Is there a complete gap above band 4 of a rectangular lattice with plane group p2gg?

An atom in the infinite continuum has H = −∇² + V with

V = −2 cos x cos y + 0.8 cos 2y − 2 sin x sin 2y.

The coordinates are the phases bᵢ·r of the cell's reciprocal basis, so ∇² = ∂x² + 0.5∂y², with energies in units of ħ²b₁²/2m. Reciprocal vectors G = (h, j) have integer entries, and |G|² = h² + 0.5j². Bound Δ = min E₅(k) − max E₄(k), over the whole Brillouin zone of the primitive cell.

Bounds are rounded outwards (lower ones down, upper ones up), and squared distances are rounded up. Percentages and bounds on Δ come from the printed numbers, unless marked “before rounding” or “by slope”.

Term by term V ≥ −(2×1 + 0.8×1 + 2×1) = −4.8, and subdividing the cell proves V ≥ v = −2.5. Treated as separate oscillators (uncertified), the wells give Δ ≈ 2.1.

well at (in units of π) | per primitive cell | V | curvatures κ | quanta √(2κ) | lowest level
(0.32, 0.28) | 4 | −2.49 | 2.13, 4.17 | 2.06, 2.89 | −0.02

Symmetry and time reversal leave 1/4 of the zone, a quadrilateral with corners Γ = (0, 0), Y = (0, 1/2), X = (1/2, 0) and S = (1/2, 1/2), where |k|² ≤ 3/8. Plane waves up to a cutoff give upper bounds. On the rest H(k) ≥ d(G) = (|G| − |k|max)² − 2.5. If every d exceeds 1, subtracting Σ V|G⟩⟨G|V/(d − 1) over them (Schur) gives a lower matrix, whose levels below 1 are lower bounds at every k. Where a coarse search puts the edges, the two matrices give:

G² up to | waves | least d | E₄ at Γ | E₅ at (0, 2/5)
2 | 11 | (√3 − 0.612)² − 2.5 ≈ −1.2 | ≤ 0.199, no lower bound | ≤ 1.032, no lower bound
5.5 | 27 | (√6 − 0.612)² − 2.5 ≈ 0.9 | ≤ 0.039, no lower bound | ≤ 0.781, no lower bound
11 | 51 | (√12 − 0.612)² − 2.5 ≈ 5.6 | [−0.0189, −0.0137] | [0.7318, 0.7388]
22 | 101 | (√24 − 0.612)² − 2.5 ≈ 15.9 | [−0.015771, −0.015765] | [0.735347, 0.735364]

With 101 waves, the symmetry points and corners show that Δ ≤ 0.741 + 0.016 = 0.757:

k | levels for V = 0 | lower bands, roughly | E₄ | E₅
Γ | 0, 1/2 (×2), 1 (×2) | −0.74, −0.43, −0.43 | [−0.016, −0.015] | [0.748, 0.749]
Y | 1/8 (×2), 9/8 (×6) | −0.65, −0.65, −0.15 | [−0.147, −0.146] | [0.740, 0.741]
X | 1/4 (×2), 3/4 (×4) | −0.60, −0.60, −0.27 | [−0.267, −0.266] | [0.799, 0.800]
S | 3/8 (×4), 11/8 (×4) | −0.59, −0.59, −0.28 | [−0.279, −0.278] | [0.909, 0.910]

In between, use that H(k) − |k|² is affine in k. Cut the domain into six cells and freeze the four lowest states of each centre. Their top Ritz value is at least E₄ and convex in k, so the corners prove E₄ ≤ 0.068:

corners | top Ritz value there
Γ, Y, (1/4, 1/4) | 0.068, −0.055, −0.064
Γ, (1/4, 0), (1/8, 1/8) | 0.035, −0.066, −0.043
(1/8, 1/8), (1/4, 0), (1/4, 1/4) | −0.034, −0.089, −0.118
(1/4, 0), X, (1/4, 1/4) | −0.092, −0.218, −0.097
(1/4, 1/4), Y, S | −0.113, 0.002, −0.190
(1/4, 1/4), X, S | −0.104, −0.192, −0.206

For E₅, cut the domain afresh, and in each cell add to the lower matrix a large multiple of the projector on the centre's four lowest states. That has rank four, so the least eigenvalue μ is still at most E₅. For any point c, μ − |k − c|² is concave in k, so its least value at the corners bounds the whole cell. With rounded entries this gives E₅ ≥ 0.659:

corners | μ there | c | squared distance to c | least difference
Γ, Y, (1/4, 1/4) | 0.721, 0.680, 0.696 | (0.07, 0.33) | 0.060, 0.020, 0.036 | 0.660
Γ, (1/4, 0), (1/4, 1/4) | 0.671, 0.724, 0.713 | (0.07, 0.07) | 0.008, 0.035, 0.049 | 0.663
(1/4, 0), X, (1/4, 1/4) | 0.724, 0.749, 0.742 | (0.32, 0.05) | 0.007, 0.034, 0.025 | 0.715
(1/4, 1/4), Y, (1/4, 1/2) | 0.746, 0.663, 0.787 | (0.01, 0.49) | 0.087, 0.001, 0.058 | 0.659
(1/4, 1/4), (1/4, 1/2), S | 0.716, 0.794, 0.867 | (1/4, 1/4) | 0, 0.032, 0.094 | 0.716
(1/4, 1/4), X, S | 0.715, 0.727, 0.846 | (0.36, 0.14) | 0.019, 0.030, 0.085 | 0.696

Conversely, E₄ ≥ −0.015771 at Γ and E₅ ≤ 0.735297 at about (0, 0.383), found by the bisection below, so Δ ≤ 0.751068. The slack is the distance to that, as a share of its size. Now bisect the worst cell repeatedly, each half keeping its parent's bound if that is better. Here the corner values and distances aren't rounded. For comparison, the last column uses only that √(E + 2.5) has slope at most 1 in k, with at least as many cells.

cells | max E₄ ≤ | min E₅ ≥ | Δ ≥ | slack | time | Δ ≥, by slope
2 + 2 | 0.216 | 0.512 | 0.296 | 61% | 14 ms | −1.503
6 + 6 | 0.068 | 0.661 | 0.593 | 21% | 57 ms | −0.514
24 + 24 | −0.014 | 0.718 | 0.732 | 2.5% | 0.3 s | 0.164
100 + 100 | −0.01576 | 0.73477 | 0.75053 | 0.072% | 1.1 s | 0.498
100 + 400 | −0.015765 | 0.735280 | 0.751045 | 0.0031% | 3.2 s | 0.649

So 0.751045 ≤ Δ ≤ 0.751068, and the gap is complete. Before rounding, the cutoff's uncertainty in the two levels behind the upper bound makes up 92% of this interval. Discarding the cells whose bounds rule them out puts the maximum within 0.012 of Γ and the minimum within 0.066 of (0, 0.383), up to symmetry, so the gap is indirect. The symmetry points and corners alone overestimate Δ by at least 0.74 + 0.015 − 0.7511 = 0.0039. The oscillator estimate is about 2.8 times the gap.

The same proof at other depths gives:

V scaled by | max E₄ | min E₅ | Δ
0.25 | [0.923, 0.926] | [0.867, 0.869] | [−0.059, −0.054]
0.5 | [0.678, 0.682] | [0.921, 0.923] | [0.239, 0.245]
0.75 | [0.353, 0.354] | [0.872, 0.875] | [0.518, 0.522]
1 | [−0.015771, −0.015765] | [0.735280, 0.735297] | [0.751045, 0.751068]

The gap opens between 0.25 and 0.5 times this depth.